H₄³⁺ as a trapezoid, lowest π state: a two-sided bound from Temple's inequality, with the next level bounded by Sturmians

An electron moves around these fixed nuclei, with positions (x, y, z) in bohr:
  1: charge 1 at (−1.22, 1.4, 0)
  2: charge 1 at (−1.22, −1.4, 0)
  3: charge 1 at (1.22, 2.8, 0)
  4: charge 1 at (1.22, −2.8, 0)
E is the lowest level that is odd in z. In atomic units, without the constant repulsion between the nuclei, H = −∇²/2 + V, where V is the sum over the nuclei of −(charge)/(distance from the nucleus). The lowest such state is χ = z times a positive function, as it has no nodes beyond those that its symmetry forces. Since ∇²χ = 0, ∇²(χf) = χΔf, where Δf = ∇²f + 2∇χ·∇f/χ.
A variational calculation with many Gaussians gives E ≈ −0.8899 (computed). It guides the search, but the proof does not rely on it. The task is to bound E from both sides, without a basis set. Proved bounds are rounded outwards at each step, and the window comes from the printed bounds.

Let E₁ be the next level among states that are odd in z and even in y, as the lowest one is. On these states (H − E)(H − E₁) ≥ 0, as no level lies between. For a trial state with mean ⟨H⟩ < E₁ and variance σ² = ⟨H²⟩ − ⟨H⟩², that gives
  ⟨H⟩ − σ²/(E₁ − ⟨H⟩) ≤ E ≤ ⟨H⟩ (Temple's inequality).
E₁ may be replaced by a proved lower bound that is still above ⟨H⟩, but not by a variational estimate, which is too high. So first bound E₁ from below.

Let T = (k² − ∇²)/2. By the Birman–Schwinger principle, H has as many levels below −k²/2 as −kT⁻¹V has eigenvalues above k. For one nucleus of charge Z, that operator's eigenvalues are Z/n, and its eigenfunctions are the Sturmians of shell n, which are hydrogen-like orbitals that all have the exponent k. Keep the shells n ≤ N on each nucleus, and raise its other eigenvalues to Z/(N + 1). In the inner product ⟨f|T|g⟩, that gives
  −kT⁻¹V ≤ C + F,
where the number C is the sum of Z/(N + 1) over the nuclei, and F is the sum of Z(1/n − 1/(N + 1)) times the projection on each shell that is kept. F has finite rank, so its eigenvalues are those of a small matrix of the Sturmians' overlaps. These are polynomials times exponentials, such as (1 + kR) exp(−kR) for two 1s Sturmians a distance R apart. If C plus F's second largest eigenvalue on these states is at most k, then E₁ ≥ −k²/2. Each step tries one more shell on each group of nuclei, up to N = 3, and keeps the best if it gains enough. Here are the smallest such k, rounded up, as shells are added, where N is listed for the groups of nuclei {1, 2} and {3, 4}:
  N | size of the matrix | C | k | F's two largest eigenvalues | −k²/2, rounded down
  2, 2 | 2 | 1.333 | 1.49 | 0.215, 0.148 | −1.111
  3, 2 | 5 | 1.167 | 1.36 | 0.343, 0.192 | −0.925 (kept)
  2, 3 | 5 | 1.167 | 1.37 | 0.292, 0.197 | −0.939
  3, 3 | 8 | 1.000 | 1.25 | 0.425, 0.250 | −0.782 (kept)
At k = 1.25, the condition was verified in interval arithmetic, which proves E₁ ≥ −0.782.

Terms that are alike share a coefficient, and are written as sums:
  Σ is over all the nuclei
  Σ_A is over nuclei 1 and 2
  Σ_B is over nuclei 3 and 4
  Σ_K is over the pair (1, 2), 2.8 apart
  Σ_L is over the pairs (1, 3) and (2, 4), 2.8 apart
  Σ_M is over the pair (3, 4), 5.6 apart
Inside a sum, a is the electron's distance from the first nucleus and b from the second. So |∇a| = 1 and Δa = 4/a, and c = ∇a·∇b is the cosine of the angle between the directions to the two nuclei. Also r² = x² + y² + z².

Now take ψ = χP, with P a combination of Slater-like functions, so that Hψ = χ(VP − ΔP/2). The variance is the mean square of Hψ/ψ − ⟨H⟩, the deviation of the local energy. The tables of regions show where that is large, but do not steer the search. Each round scans a fixed list of functions, with exponents and constants sized from the variational calculation, skipping any that are nearly combinations of those in use. Of the candidates that do not raise ⟨H⟩ too far, it keeps the one that gives the least σ². The others shown are sampled afterwards, favouring a low σ² or ⟨H⟩ but leaving out near-ties with the one kept. These rounds are only computed, and the last state is then treated rigorously.

Using the computed E, draw an exponent at random near 0.9√(−2E), and round it. Start with equal orbitals on all the nuclei, P = Σ(exp(−1.2a)).
Then ⟨H⟩ ≈ −0.7988 and σ² ≈ 0.13. Temple's correction is about 0.13/0.017 ≈ 7.6.

Round 1. The variance comes from these regions:
  region | probability | share of σ² | mean deviation there
  within 1 of nucleus 1 or 2 | 4% | 27% | 0.7
  within 1 of nucleus 3 or 4 | 3% | 40% | 1.1
  in between | 92% | 33% | −0.07
  over 5 from every nucleus | 1% | under 0.5% | −0.12
Some of the candidates have these Laplacians:
  f = exp(−1.2√(5 + r²)), Δf = (1.44r²/(5 + r²) + 1.2r²/((5 + r²)√(5 + r²)) − 6/√(5 + r²)) exp(−1.2√(5 + r²)).
  f = Σ_A(a² exp(−1.2a)), Δf = Σ_A((10 − 9.6a + 1.44a²) exp(−1.2a)).
  f = Σ_A(a exp(−1.2a)), Δf = Σ_A((4/a − 7.2 + 1.44a) exp(−1.2a)).
  f = Σ_K((a − b) exp(−1.2a) + (b − a) exp(−1.2b)), Δf = Σ_K((4/a − 4/b − 7.2 + 4.8b/a + 1.44a − 1.44b + 2.4c) exp(−1.2a) + (−4/a + 4/b − 7.2 + 4.8a/b − 1.44a + 1.44b + 2.4c) exp(−1.2b)).
  f = exp(−1.2√(20 + r²)), Δf = (1.44r²/(20 + r²) + 1.2r²/((20 + r²)√(20 + r²)) − 6/√(20 + r²)) exp(−1.2√(20 + r²)).
With the coefficients that minimize σ² for each of the 90 candidates, the results include:
  function | its coefficient | ⟨H⟩ | σ²
  exp(−1.2√(5 + r²)) | 20 | −0.879 | 0.0114
  Σ_A(a² exp(−1.2a)) | 0.44 | −0.835 | 0.0244
  Σ_A(a exp(−1.2a)) | 1.6 | −0.865 | 0.0153
  Σ_K((a − b) exp(−1.2a) + (b − a) exp(−1.2b)) | 0.16 | −0.802 | 0.109
  exp(−1.2√(20 + r²)) | 190 | −0.869 | 0.0109
Keep exp(−1.2√(20 + r²)). Rounded, P = Σ(exp(−1.2a)) + 200 exp(−1.2√(20 + r²)).
Then ⟨H⟩ ≈ −0.869 and σ² ≈ 0.011. Temple's correction is about 0.011/0.087 ≈ 0.13.

Round 2. The variance comes from these regions:
  region | probability | share of σ² | mean deviation there
  within 1 of nucleus 1 or 2 | 1% | 5% | −0.14
  within 1 of nucleus 3 or 4 | 1% | 10% | 0.27
  in between | 94% | 81% | within ±0.005
  over 5 from every nucleus | 4% | 4% | 0.11
Some of the candidates have these Laplacians:
  f = Σ_K(exp(−0.96a − 0.24b) + exp(−0.24a − 0.96b)), Δf = Σ_K((−3.84/a − 0.96/b + 0.0576(17 + 8c)) exp(−0.96a − 0.24b) + (−0.96/a − 3.84/b + 0.0576(17 + 8c)) exp(−0.24a − 0.96b)).
  f = Σ_L(exp(−0.6a − 0.6b)), Δf = Σ_L((−2.4/a − 2.4/b + 0.72(1 + c)) exp(−0.6a − 0.6b)).
  f = Σ_L(ab exp(−a − b)), Δf = Σ_L((4a/b + 4b/a − 6a − 6b + 2c + 2ab − 2ac − 2bc + 2abc) exp(−a − b)).
  f = x² exp(−1.2√(20 + r²))/(20 + r²), Δf = (2/(20 + r²) − 10.8x²/((20 + r²)√(20 + r²)) − 18x²/(20 + r²)² + 1.44r²x²/(20 + r²)² + 6r²x²/((20 + r²)²√(20 + r²)) + 8r²x²/(20 + r²)³) exp(−1.2√(20 + r²)).
  f = Σ_L(exp(−0.6a − 0.6b)/(a + b)), Δf = Σ_L((−2.4/(a(a + b)) − 2.4/(b(a + b)) + 0.72(1 + c)/(a + b) − 4/(a(a + b)²) − 4/(b(a + b)²) + 2.4(1 + c)/(a + b)² + 4(1 + c)/(a + b)³) exp(−0.6a − 0.6b)).
  f = Σ_K(ab exp(−a − b)), Δf = Σ_K((4a/b + 4b/a − 6a − 6b + 2c + 2ab − 2ac − 2bc + 2abc) exp(−a − b)).
With the coefficients that minimize σ² for each of the 89 candidates, the results include:
  function | its coefficient | ⟨H⟩ | σ²
  Σ_K(exp(−0.96a − 0.24b) + exp(−0.24a − 0.96b)) | 4.3 | −0.8791 | 0.00699
  Σ_A(a exp(−1.2a)) | 0.71 | −0.8755 | 0.00879
  Σ_L(exp(−0.6a − 0.6b)) | 6.7 | −0.8747 | 0.00709
  Σ_L(ab exp(−a − b)) | 2.9 | −0.8773 | 0.00615
  x² exp(−1.2√(20 + r²))/(20 + r²) | −77 | −0.8701 | 0.0107
  Σ_L(exp(−0.6a − 0.6b)/(a + b)) | 6.8 | −0.8720 | 0.00934
  Σ_K(ab exp(−a − b)) | 3.8 | −0.8806 | 0.00758
Keep Σ_L(ab exp(−a − b)). Rounded, P = Σ(exp(−1.2a)) + 140 exp(−1.2√(20 + r²)) + 3 Σ_L(ab exp(−a − b)).
Then ⟨H⟩ ≈ −0.877 and σ² ≈ 0.0061. Temple's correction is about 0.0061/0.095 ≈ 0.064.

Round 3. The variance comes from these regions:
  region | probability | share of σ² | mean deviation there
  within 1 of nucleus 1 or 2 | 1% | 11% | −0.19
  within 1 of nucleus 3 or 4 | 1% | 6% | 0.14
  in between | 96% | 80% | within ±0.005
  over 5 from every nucleus | 2% | 3% | 0.09
Some of the candidates have these Laplacians:
  f = Σ_L(b² exp(−1.2a)), Δf = Σ_L((10 − 4.8b²/a + 1.44b² − 4.8bc) exp(−1.2a)).
  f = Σ_B(exp(−1.2a)/(2 + a)), Δf = Σ_B((−4.8/(a(2 + a)) + 1.44/(2 + a) − 4/(a(2 + a)²) + 2.4/(2 + a)² + 2/(2 + a)³) exp(−1.2a)).
  f = Σ_K(exp(−0.6a − 0.6b)), Δf = Σ_K((−2.4/a − 2.4/b + 0.72(1 + c)) exp(−0.6a − 0.6b)).
  f = Σ_K(exp(−0.6a − 0.6b)/(a + b)), Δf = Σ_K((−2.4/(a(a + b)) − 2.4/(b(a + b)) + 0.72(1 + c)/(a + b) − 4/(a(a + b)²) − 4/(b(a + b)²) + 2.4(1 + c)/(a + b)² + 4(1 + c)/(a + b)³) exp(−0.6a − 0.6b)).
With the coefficients that minimize σ² for each of the 88 candidates, the results include:
  function | its coefficient | ⟨H⟩ | σ²
  Σ_L(b² exp(−1.2a)) | 0.041 | −0.8797 | 0.00568
  Σ_B(exp(−1.2a)/(2 + a)) | −0.85 | −0.8794 | 0.00533
  Σ_K(exp(−0.6a − 0.6b)) | 6.8 | −0.8874 | 0.00212
  Σ_K(exp(−0.6a − 0.6b)/(a + b)) | 10 | −0.8839 | 0.00366
Keep Σ_K(exp(−0.6a − 0.6b)). Rounded, P = Σ(exp(−1.2a)) + 150 exp(−1.2√(20 + r²)) + 4 Σ_L(ab exp(−a − b)) + 7 Σ_K(exp(−0.6a − 0.6b)).
Then ⟨H⟩ ≈ −0.887 and σ² ≈ 0.0021. Temple's correction is about 0.0021/0.11 ≈ 0.019.

Round 4. The variance comes from these regions:
  region | probability | share of σ² | mean deviation there
  within 1 of nucleus 1 or 2 | 2% | 13% | −0.03
  within 1 of nucleus 3 or 4 | 1% | 8% | −0.03
  in between | 95% | 74% | within ±0.0005
  over 5 from every nucleus | 2% | 5% | 0.07
Some of the candidates have these Laplacians:
  f = Σ_L(a² exp(−1.2b)), Δf = Σ_L((10 − 4.8a²/b + 1.44a² − 4.8ac) exp(−1.2b)).
  f = Σ_K(exp(−a − b)), Δf = Σ_K((−4/a − 4/b + 2 + 2c) exp(−a − b)).
  f = Σ_B(a² exp(−2a)), Δf = Σ_B((10 − 16a + 4a²) exp(−2a)).
  f = Σ_K(b exp(−1.2a) + a exp(−1.2b)), Δf = Σ_K((4/b − 4.8b/a + 1.44b − 2.4c) exp(−1.2a) + (4/a − 4.8a/b + 1.44a − 2.4c) exp(−1.2b)).
With the coefficients that minimize σ² for each of the 87 candidates, the results include:
  function | its coefficient | ⟨H⟩ | σ²
  Σ_L(exp(−0.6a − 0.6b)/(a + b)) | 7.1 | −0.8880 | 0.00148
  exp(−1.2√(5 + r²)) | 8.2 | −0.8890 | 0.00134
  Σ_L(a² exp(−1.2b)) | −0.031 | −0.8879 | 0.00173
  Σ_K(exp(−a − b)) | −5.2 | −0.8874 | 0.00196
  Σ_B(a² exp(−2a)) | −0.53 | −0.8879 | 0.00188
  Σ_K(b exp(−1.2a) + a exp(−1.2b)) | 0.096 | −0.8874 | 0.00200
Keep exp(−1.2√(5 + r²)). Rounded, P = Σ(exp(−1.2a)) + 90 exp(−1.2√(20 + r²)) + 3.4 Σ_L(ab exp(−a − b)) + 5 Σ_K(exp(−0.6a − 0.6b)) + 8 exp(−1.2√(5 + r²)).
Then ⟨H⟩ ≈ −0.889 and σ² ≈ 0.0013. Temple's correction is about 0.0013/0.11 ≈ 0.012.

Round 5. The variance comes from these regions:
  region | probability | share of σ² | mean deviation there
  within 1 of nucleus 1 or 2 | 2% | 19% | −0.05
  within 1 of nucleus 3 or 4 | 1% | 14% | 0.03
  in between | 96% | 64% | within ±0.0005
  over 5 from every nucleus | 1% | 3% | 0.05
Some of the candidates have these Laplacians:
  f = x² exp(−2√(5 + r²)), Δf = (2 + 4r²x²/(5 + r²) + 2r²x²/((5 + r²)√(5 + r²)) − 18x²/√(5 + r²)) exp(−2√(5 + r²)).
  f = Σ_L((b − a) exp(−1.2b)), Δf = Σ_L((−4/a + 4/b − 7.2 + 4.8a/b − 1.44a + 1.44b + 2.4c) exp(−1.2b)).
  f = y² exp(−2√(5 + r²)), Δf = (2 + 4r²y²/(5 + r²) + 2r²y²/((5 + r²)√(5 + r²)) − 18y²/√(5 + r²)) exp(−2√(5 + r²)).
  f = Σ_L(exp(−1.2a − 0.6b)), Δf = Σ_L((−4.8/a − 2.4/b + 1.8 + 1.44c) exp(−1.2a − 0.6b)).
  f = r² exp(−1.2√(20 + r²)), Δf = (10 + 1.44r⁴/(20 + r²) + 1.2r⁴/((20 + r²)√(20 + r²)) − 10.8r²/√(20 + r²)) exp(−1.2√(20 + r²)).
With the coefficients that minimize σ² for each of the 86 candidates, the results include:
  function | its coefficient | ⟨H⟩ | σ²
  x² exp(−2√(5 + r²)) | −2.4 | −0.88899 | 0.00132
  Σ_L(exp(−0.6a − 0.6b)) | 7.3 | −0.88935 | 6.38×10⁻⁴
  Σ_L((b − a) exp(−1.2b)) | 0.13 | −0.88930 | 9.37×10⁻⁴
  y² exp(−2√(5 + r²)) | 22 | −0.88946 | 7.28×10⁻⁴
  Σ_L(exp(−1.2a − 0.6b)) | 3.1 | −0.88936 | 7.36×10⁻⁴
  r² exp(−1.2√(20 + r²)) | −0.77 | −0.88910 | 0.00129
Keep Σ_L(exp(−0.6a − 0.6b)). Rounded, P = Σ(exp(−1.2a)) + 170 exp(−1.2√(20 + r²)) + 3 Σ_L(ab exp(−a − b)) + 14 Σ_K(exp(−0.6a − 0.6b)) + 20 exp(−1.2√(5 + r²)) + 7 Σ_L(exp(−0.6a − 0.6b)).
Then ⟨H⟩ ≈ −0.8894 and σ² ≈ 6.5×10⁻⁴. Temple's correction is about 6.5×10⁻⁴/0.11 ≈ 0.0059.

Round 6. The variance comes from these regions:
  region | probability | share of σ² | mean deviation there
  within 1 of nucleus 1 or 2 | 2% | 8% | −0.024
  within 1 of nucleus 3 or 4 | 1% | 4% | 0.03
  in between | 96% | 83% | within ±0.0005
  over 5 from every nucleus | 1% | 5% | 0.047
Some of the candidates have these Laplacians:
  f = Σ_M(exp(−0.6a − 0.6b)/(a + b)), Δf = Σ_M((−2.4/(a(a + b)) − 2.4/(b(a + b)) + 0.72(1 + c)/(a + b) − 4/(a(a + b)²) − 4/(b(a + b)²) + 2.4(1 + c)/(a + b)² + 4(1 + c)/(a + b)³) exp(−0.6a − 0.6b)).
  f = Σ_M(b² exp(−1.2a) + a² exp(−1.2b)), Δf = Σ_M((10 − 4.8b²/a + 1.44b² − 4.8bc) exp(−1.2a) + (10 − 4.8a²/b + 1.44a² − 4.8ac) exp(−1.2b)).
  f = Σ_L((b² − a²) exp(−2b)), Δf = Σ_L((8a²/b − 16b − 4a² + 8ac + 4b²) exp(−2b)).
  f = Σ_M(b exp(−1.2a) + a exp(−1.2b)), Δf = Σ_M((4/b − 4.8b/a + 1.44b − 2.4c) exp(−1.2a) + (4/a − 4.8a/b + 1.44a − 2.4c) exp(−1.2b)).
With the coefficients that minimize σ² for each of the 85 candidates, the results include:
  function | its coefficient | ⟨H⟩ | σ²
  Σ_M(exp(−0.6a − 0.6b)/(a + b)) | 20 | −0.88935 | 6.18×10⁻⁴
  Σ_A(a exp(−1.2a)) | 0.21 | −0.88937 | 6.23×10⁻⁴
  Σ_K((a − b) exp(−1.2a) + (b − a) exp(−1.2b)) | −0.16 | −0.88944 | 5.56×10⁻⁴
  y² exp(−2√(5 + r²)) | 28 | −0.88957 | 3.82×10⁻⁴
  Σ_M(b² exp(−1.2a) + a² exp(−1.2b)) | −0.014 | −0.88957 | 4.31×10⁻⁴
  Σ_L((b² − a²) exp(−2b)) | 0.029 | −0.88935 | 6.09×10⁻⁴
  Σ_M(b exp(−1.2a) + a exp(−1.2b)) | −0.084 | −0.88955 | 4.61×10⁻⁴
Keep y² exp(−2√(5 + r²)). Rounded, P = Σ(exp(−1.2a)) + 150 exp(−1.2√(20 + r²)) + 2 Σ_L(ab exp(−a − b)) + 12 Σ_K(exp(−0.6a − 0.6b)) + 20 exp(−1.2√(5 + r²)) + 5 Σ_L(exp(−0.6a − 0.6b)) + 28y² exp(−2√(5 + r²)).
Then ⟨H⟩ ≈ −0.8896 and σ² ≈ 3.9×10⁻⁴. Temple's correction is about 3.9×10⁻⁴/0.11 ≈ 0.0035.
One more round still finds a gain, but only six rounds were planned, so stop here.

For the last state kept, integration with interval arithmetic on boxes, with separate bounds at the nuclei and far away, gives −0.88983 ≤ ⟨H⟩ ≤ −0.88932 and σ² ≤ 3.97×10⁻⁴. Temple's correction is at most 3.97×10⁻⁴/0.107 ≤ 0.00372, which proves −0.89355 ≤ E ≤ −0.88932, a window of 0.0042.